Effective mass along ∇z from the ground state's density, in a body-centred tetragonal lattice with space group I4₁/amd

In the infinite continuum, H = −∇² + (∇²√ρ)/√ρ has ground state √ρ, where

ρ = 1 + 0.25 C₁ + 0.5 C₂
C₁ = cos x cos z − sin y sin z
C₂ = cos x cos 3z + sin y sin 3z

The coordinates are the phases of the reciprocal basis vectors, in which ∇² = ∂x² + ∂y² + 0.25∂z². For small k along ∇z the lowest band is φ|k|². Bound φ = m/m*, which is also a mean-field condensate's superfluid fraction at this density.

Bounds are rounded outwards (lower ones down, upper ones up). Percentages come from the printed numbers.

For periodic u, the state √ρ exp(iκ(z + u)) has energy κ²J, where J = ⟨ρ|∇(z + u)|²⟩ is a mean over the cell. The best u is exact to order κ², so φ = min J/0.25. Subdividing the cell proves 0.1 ≤ ρ ≤ 1.9, so φ ≥ 0.1. By Cauchy–Schwarz, any conserved current also gives a lower bound. A uniform one gives φ ≥ 1/⟨1/ρ⟩ ≥ 0.77, and straight streamlines (Leggett) the mean of each line's harmonic mean, φ ≥ 0.79. At fixed z, ρ averages to 1, so no u(z) improves on φ ≤ 1.

Any u has a residual r = ∇·ρ∇(z + u), and correcting it would lower J by exactly ⟨r (−∇·ρ∇)⁻¹ r⟩. Replacing ρ there by its extremes puts the minimum between J − R/0.1 and J − R/1.9, where R = ⟨r (−∇²)⁻¹ r⟩. These eight waves are needed, with −∇²f = tf:

wave | t | mean square
f₁ = cos x sin z + sin y cos z | 1.25 | 1/2
f₂ = cos x sin 3z − sin y cos 3z | 3.25 | 1/2
f₃ = cos x sin y cos 2z | 3 | 1/8
f₄ = sin 4z | 4 | 1/2
f₅ = cos 2x sin 2z + cos 2y sin 2z | 5 | 1/2
f₆ = cos 2x sin 4z − cos 2y sin 4z | 8 | 1/2
f₇ = cos x sin y cos 6z | 11 | 1/8
f₈ = cos 2x sin 6z + cos 2y sin 6z | 13 | 1/2

∇z·∇C₁ = −0.25 f₁ and ∇z·∇C₂ = −0.75 f₂. So u = 0 has r = −0.0625 f₁ − 0.375 f₂ and R = 0.0625²×(1/2)/1.25 + 0.375²×(1/2)/3.25 ≈ 0.02320, giving 0.07 ≤ φ ≤ 0.96, which gains nothing from below. Next vary u in f₁ and f₂.

−∇·(C₁∇f₁) = (3/2) f₃ + (5/8) f₅
−∇·(C₂∇f₁) = (1/2) f₃ + (1/2) f₄ − (3/8) f₅ + (3/4) f₆
−∇·(C₁∇f₂) = −(5/2) f₃ + (3/2) f₄ + (7/8) f₅ + (5/4) f₆
−∇·(C₂∇f₂) = −(11/2) f₇ + (13/8) f₈

With coefficients c₁ and c₂, J = 0.25 + 0.0625 c₁ + 0.375 c₂ + 0.625 c₁² + 1.625 c₂². Near its minimum, u = −0.05 f₁ − 0.12 f₂ has J ≈ 0.2268 and
r = 0.015 f₂ − 0.04375 f₃ + 0.0575 f₄ + 0.0246875 f₅ + 0.05625 f₆ − 0.33 f₇ + 0.0975 f₈.
Then R ≈ 0.00239 (its largest parts being 52% from f₇, 17% from f₄ and 15% from f₈), so 0.811 ≤ φ ≤ 0.903. The best u has the symmetry of ∇z·∇ρ, and all such waves up to a cutoff give:

symmetrized waves in u | J/0.25 ≤ | φ ≥ | φ ≤ | width/(1 − φ) | time
3 with t ≤ 3.25 | 0.907 | 0.821 | 0.903 | 78% | 1 ms
8 with t ≤ 7.25 | 0.906 | 0.834 | 0.902 | 65% | 0.9 ms
19 with t ≤ 13.25 | 0.8966 | 0.8868 | 0.8961 | 8.8% | 0.9 ms
43 with t ≤ 25.25 | 0.8955 | 0.8919 | 0.8954 | 3.3% | 1 ms
96 with t ≤ 45 | 0.89504 | 0.89419 | 0.89499 | 0.76% | 2 ms
214 with t ≤ 79.25 | 0.894899 | 0.894821 | 0.894895 | 0.070% | 5 ms
477 with t ≤ 137.25 | 0.8948835 | 0.8948764 | 0.8948832 | 0.0065% | 14 ms
682 with t ≤ 176 | 0.8948825 | 0.8948803 | 0.8948824 | 0.0020% | 27 ms

So 1.1174652 ≤ m*/m ≤ 1.1174679. Second order in ρ − 1 gives 1 − 0.02320/0.25, which is provably too high, by about 12% of 1 − φ. Along ∇x, φ lies in [0.965, 0.966], so that direction is lighter.

Changing the modulation gives:

ρ | second order | certified φ
1 + 0.125 C₁ + 0.25 C₂ | 0.977 | [0.976, 0.977]
1 + 0.5 C₂ | 0.913 | [0.906, 0.907]
1 + 0.25 C₁ | 0.994 | [0.993, 0.994]